A quantum dot of twelve unit cubes in three layers

Layer 1:
· · ·
A · ·
B · ·

Layer 2:
· C ·
D E ·
F G H

Layer 3:
I · ·
J K ·
· L ·

Layers are stacked along z, with x to the right and y up the page. Bound the lowest eigenvalue λ of the continuum −∇² in the union of A to L, with ψ = 0 on its surface. Where is the coarse lower bound's slack?

Bounds are rounded outwards (lower ones down, upper ones up). Gaps come from the printed bounds.

Enlarging the dot lowers λ, so the enclosing 3×3×3 box gives λ ≥ π²(1/9 + 1/9 + 1/9) ≥ 3.289. The ball of the same volume 12, with a radius just under 1.4203, lies lower too (Faber–Krahn), so λ ≥ π²/1.4203² ≥ 4.892. Along a wall-to-wall chord of length ℓ, the kinetic energy is at least π²/ℓ² per unit probability. Summed over the axis-parallel chords through a point, 1/ℓ² is 1/9 + 1/9 + 1/4 = 17/36 in G; 1/9 + 1/4 + 1/4 = 11/18 in D, E, F and J; 1/4 + 1/4 + 1/4 = 3/4 in K; 1/9 + 1/4 + 1 = 49/36 in A; 1/4 + 1/4 + 1 = 3/2 in B and L; 1/9 + 1 + 1 = 19/9 in C and H; and no less in I. So λ ≥ 17π²/36 ≥ 4.660.

A plane section, which costs at least its own lowest level (certified separately), can replace two of the chords. Each cube then pays for its section and for the chord normal to it.

normal | sections and their lower bounds | a cheapest cube | λ ≥
x | ABDFIJ 4.66; CEGKL 4.69; H 19.73 | F: 4.66 + π²/9 | 5.75
y | ADEJK 4.69; BFGHL 7.68; C, I 19.73 | E: 4.69 + π²/9 | 5.78
z | CDEFGH 4.47; IJKL 8.58; AB 12.33 | D: 4.47 + π²/9 | 5.56

The inscribed 1×2×2 box ABDF gives λ ≤ 3π²/2 ≤ 14.81. A better trial state mixes the normalized ground states of four boxes, each extended by zero: u₁ on ABDF (1×2×2, level 14.81), u₂ on DEFG (2×2×1, level 14.81), u₃ on DEJK (2×1×2, level 14.81) and u₄ on EGKL (1×2×2, level 14.81). Where they overlap, (∫uᵢuⱼ, ∫∇uᵢ·∇uⱼ) is (0.360, 2.67) for u₁u₂, u₂u₃, u₂u₄ and u₃u₄; (0.114, 0.283) for u₁u₃. These are rounded to the safe side, and ψ = 7u₁ + 10u₂ + 9u₃ + 8u₄ has ∫ψ² ≥ 533.004 and ∫|∇ψ|² ≤ 6055.878, so λ ≤ 11.37.

Hersch's method gives each shared face its own number p, and adds p∫ψ² over that face to the energy on one side and −p∫ψ² on the other, which changes nothing in total. Each cube then separates into intervals with these Robin coefficients at their ends (∞ at walls), and λ is at least the lowest cube's level. The table gives each interval's two coefficients and its ground state, with rounded constants and coordinates measured within the cube, and adds up the exact levels, each rounded down.

cube | x ends: ground state | y | z | level ≥
A | (∞, ∞): sin(πx) | (−0.1, ∞): sin(1.50(1−y)) | (∞, −2): sinh(1.92z) | 9.86 + 2.26 − 3.67 = 8.45
B | (∞, ∞): sin(πx) | (∞, 0.1): sin(1.63y) | (∞, −2.1): sinh(2.03z) | 9.86 + 2.66 − 4.12 = 8.40
C | (∞, ∞): sin(πx) | (−3.4, ∞): sinh(3.39(1−y)) | (∞, ∞): sin(πz) | 9.86 − 11.51 + 9.86 = 8.21
D | (∞, −0.1): sin(1.50x) | (0.8, ∞): sin(1.96(1−y)) | (2, 0.8): cos(1.45z − 0.94) | 2.26 + 3.83 + 2.09 = 8.18
E | (0.1, ∞): sin(1.63(1−x)) | (0.2, 3.4): sin(1.34(1−y) + 0.38) | (∞, 0.8): sin(1.96z) | 2.66 + 1.80 + 3.83 = 8.29
F | (∞, −0.1): sin(1.50x) | (∞, −0.8): sin(0.759y) | (2.1, ∞): sin(2.31(1−z)) | 2.26 + 0.57 + 5.33 = 8.16
G | (0.1, 3.4): sin(1.29(1−x) + 0.36) | (∞, −0.2): sin(1.43y) | (∞, 1.4): sin(2.15z) | 1.65 + 2.05 + 4.61 = 8.31
H | (−3.4, ∞): sinh(3.39(1−x)) | (∞, ∞): sin(πy) | (∞, ∞): sin(πz) | −11.51 + 9.86 + 9.86 = 8.21
I | (∞, ∞): sin(πx) | (−3.4, ∞): sinh(3.39(1−y)) | (∞, ∞): sin(πz) | 9.86 − 11.51 + 9.86 = 8.21
J | (∞, −0.5): sin(1.17x) | (∞, 3.4): sin(2.51y) | (−0.8, ∞): sin(0.759(1−z)) | 1.35 + 6.28 + 0.57 = 8.20
K | (0.5, ∞): sin(1.84(1−x)) | (1.1, ∞): sin(2.06(1−y)) | (−0.8, ∞): sin(0.759(1−z)) | 3.37 + 4.24 + 0.57 = 8.18
L | (∞, ∞): sin(πx) | (∞, −1.1): sinh(0.553y) | (−1.4, ∞): sinh(1.14(1−z)) | 9.86 − 0.31 − 1.31 = 8.24

Hence λ ≥ 8.16, set by F, which beats the planes' 5.78. Subdividing tightens this. Each row below uses the optimal p on its grid for the lower bound, and Rayleigh–Ritz with piecewise triquadratic functions for the upper one. Graded parts grow as 1:3:5 from both ends.

parts per side | numbers p | functions | lower | upper | gap/upper | time
1 | 15 | 31 | 8.25 | 9.96 | 17% | 9 ms
2 equal | 204 | 471 | 8.72 | 9.70 | 10% | 40 ms
4 equal | 1968 | 4879 | 9.11 | 9.60 | 5.1% | 0.3 s
4 graded | 1968 | 4879 | 9.23 | 9.56 | 3.5% | 0.4 s
6 graded | 7020 | 17831 | 9.37 | 9.54 | 1.8% | 3.2 s

With undivided cubes, the best p makes all 12 levels equal, and their Lagrange multipliers act as probabilities. On the best trial state the 12 inequalities have a total slack of 9.54 − 8.25 ≈ 1.3. The shares, uncertified, are:

cube | multiplier | trial probability | slack
E | 22.5% | 26.6% | 15.0%
D | 21.3% | 21.9% | 23.4%
G | 14.8% | 15.5% | 17.6%
K | 11.8% | 11.7% | 10.6%
F | 11.1% | 10.3% | 13.7%
J | 7.7% | 5.9% | 11.4%
L | 4.9% | 4.2% | 3.2%
A | 2.0% | 1.7% | 1.3%
B | 2.1% | 1.4% | 1.1%
C | 0.7% | 0.4% | 1.2%
H | 0.4% | 0.3% | 0.8%
I | 0.7% | 0.1% | 0.7%